Casimir bounds for a Heisenberg magnet on an infinite diamond chain

Site i has spin sᵢ and spin vector Sᵢ (ħ = 1). H is the sum of h over all shifts of the site numbers by multiples of 3. Enclose the ground-state energy per cell, e₀, for
  (a) h = 4S₁·S₂ + 4S₁·S₃ + S₂·S₃ + S₂·S₄ + S₃·S₄, with all spins 3/2
  (b) h = 3S₁·S₂ + 3S₁·S₃ + 2S₂·S₃ + 2S₂·S₄ + 2S₃·S₄, with spin 5/2 on site 1; 1/2 on sites 2 and 3

(a) Giving each term its own lowest eigenvalue, e₀ ≥ −165/4. Larger blocks can do better, and the addition of angular momenta solves some of them. Translates of a term count as the same term.

If the spins of two groups of sites add up to p ≥ q, the scalar product of their spin vectors is at least −q(p + 1). Allowing stars (a site with some of its neighbours), write h as the sum of the left sides in
  (5/2)S₁·(S₂ + S₃) ≥ −(5/2)·(3/2)·4 = −15
  S₄·(S₂ + S₃ + S₅ + S₆) ≥ −(3/2)·7 = −21/2
  (1/2)S₂·(S₁ + S₃) ≥ −(1/2)·(3/2)·4 = −3
  (1/2)S₃·(S₁ + S₂) ≥ −3
The shared terms add up: 5/2 + 1 + 1/2 = 4 for S₁·S₂, S₁·S₃; 1/2 + 1/2 = 1 for S₂·S₃. So e₀ ≥ −63/2 = −31.5.

Over all pairs of a group with total spin S, Σ Sᵢ·Sⱼ = [S(S+1) − Σ sᵢ(sᵢ+1)]/2. Allowing fully connected groups, write h as the sum of the left sides in
  2S₁·(S₂ + S₃) ≥ −2·(3/2)·4 = −12
  S₄·(S₂ + S₃ + S₅ + S₆) ≥ −21/2
  S₁·S₂ + S₁·S₃ + S₂·S₃ ≥ (3/4 − 3·(15/4))/2 = −21/4
Here 2 + 1 + 1 = 4 for S₁·S₂, S₁·S₃. So e₀ ≥ −111/4 = −27.75. Allowing bipartite blocks (two groups with every bond between them) gains nothing.

For an upper bound, take the state, repeated every three sites, with
  S₂ + S₃ (spin 3) and S₁ coupled to spin 3/2 up, with scalar product −6 and ⟨S₁ᶻ⟩ = −9/10, ⟨S₂ᶻ⟩ = ⟨S₃ᶻ⟩ = 6/5
In a group of sites at its largest spin p, Sᵢ acts as sᵢ/p times the group's spin, and an inner bond gives sᵢsⱼ. The moments follow from a rule: if spins p and q are coupled to total spin S with Sᶻ = S, the first has the mean z component [S(S+1) + p(p+1) − q(q+1)]/(2S + 2). A bond between separate factors of the state gives ⟨Sᵢᶻ⟩⟨Sⱼᶻ⟩. This gives ⟨h⟩ = 4·(−3) + 4·(−3) + 9/4 + (6/5)·(−9/10) + (6/5)·(−9/10) = −23.91.

Hence −27.75 ≤ e₀ ≤ −23.91, a gap of 16% of the trial energy's depth below the spectrum's mean (at 0). A ring of 6 sites gives −25.146 (uncertified).

(b) Term by term, e₀ ≥ −19.

Allowing stars, write h as the sum of the left sides in
  S₁·(S₂ + S₃) ≥ −1·(7/2) = −7/2
  2S₂·(S₁ + S₃ + S₄) ≥ −2·(1/2)·(13/2) = −13/2
  2S₃·(S₁ + S₄) ≥ −2·(1/2)·6 = −6
Here 1 + 2 = 3 for S₁·S₂, S₁·S₃. So e₀ ≥ −16.

Allowing fully connected groups, write h as the sum of the left sides in
  2S₂·(S₁ + S₄) ≥ −6
  S₃·(S₁ + S₄) ≥ −(1/2)·6 = −3
  S₃·(S₁ + S₂ + S₄) ≥ −(1/2)·(13/2) = −13/4
  S₁·S₂ + S₁·S₃ + S₂·S₃ ≥ (15/4 − 35/4 − 2·(3/4))/2 = −13/4
Here 2 + 1 = 3 for S₁·S₂; 1 + 1 + 1 = 3 for S₁·S₃; 1 + 1 = 2 for S₃·S₄, S₂·S₃. So e₀ ≥ −31/2 = −15.5. Allowing bipartite blocks gains nothing.

For an upper bound, take the state, repeated every six sites, with
  S₂ + S₃ + S₅ + S₆ (spin 2) and S₁ + S₄ (spin 5) coupled to spin 3 up, with scalar product −12 and ⟨S₁ᶻ⟩ = ⟨S₄ᶻ⟩ = 9/4, ⟨S₂ᶻ⟩ = ⟨S₃ᶻ⟩ = ⟨S₅ᶻ⟩ = ⟨S₆ᶻ⟩ = −3/8
Two cells give e₀ ≤ [3·(−3/2) + 3·(−3/2) + 2·(1/4) + 2·(−3/2) + 2·(−3/2) + 3·(−3/2) + 3·(−3/2) + 2·(1/4) + 2·(−3/8)·(9/4) + 2·(−3/8)·(9/4)]/2 = −211/16 = −13.1875.

Hence −15.5 ≤ e₀ ≤ −13.1875, a gap of 18% of the trial energy's depth below the spectrum's mean (at 0). A ring of 9 sites gives −14.420.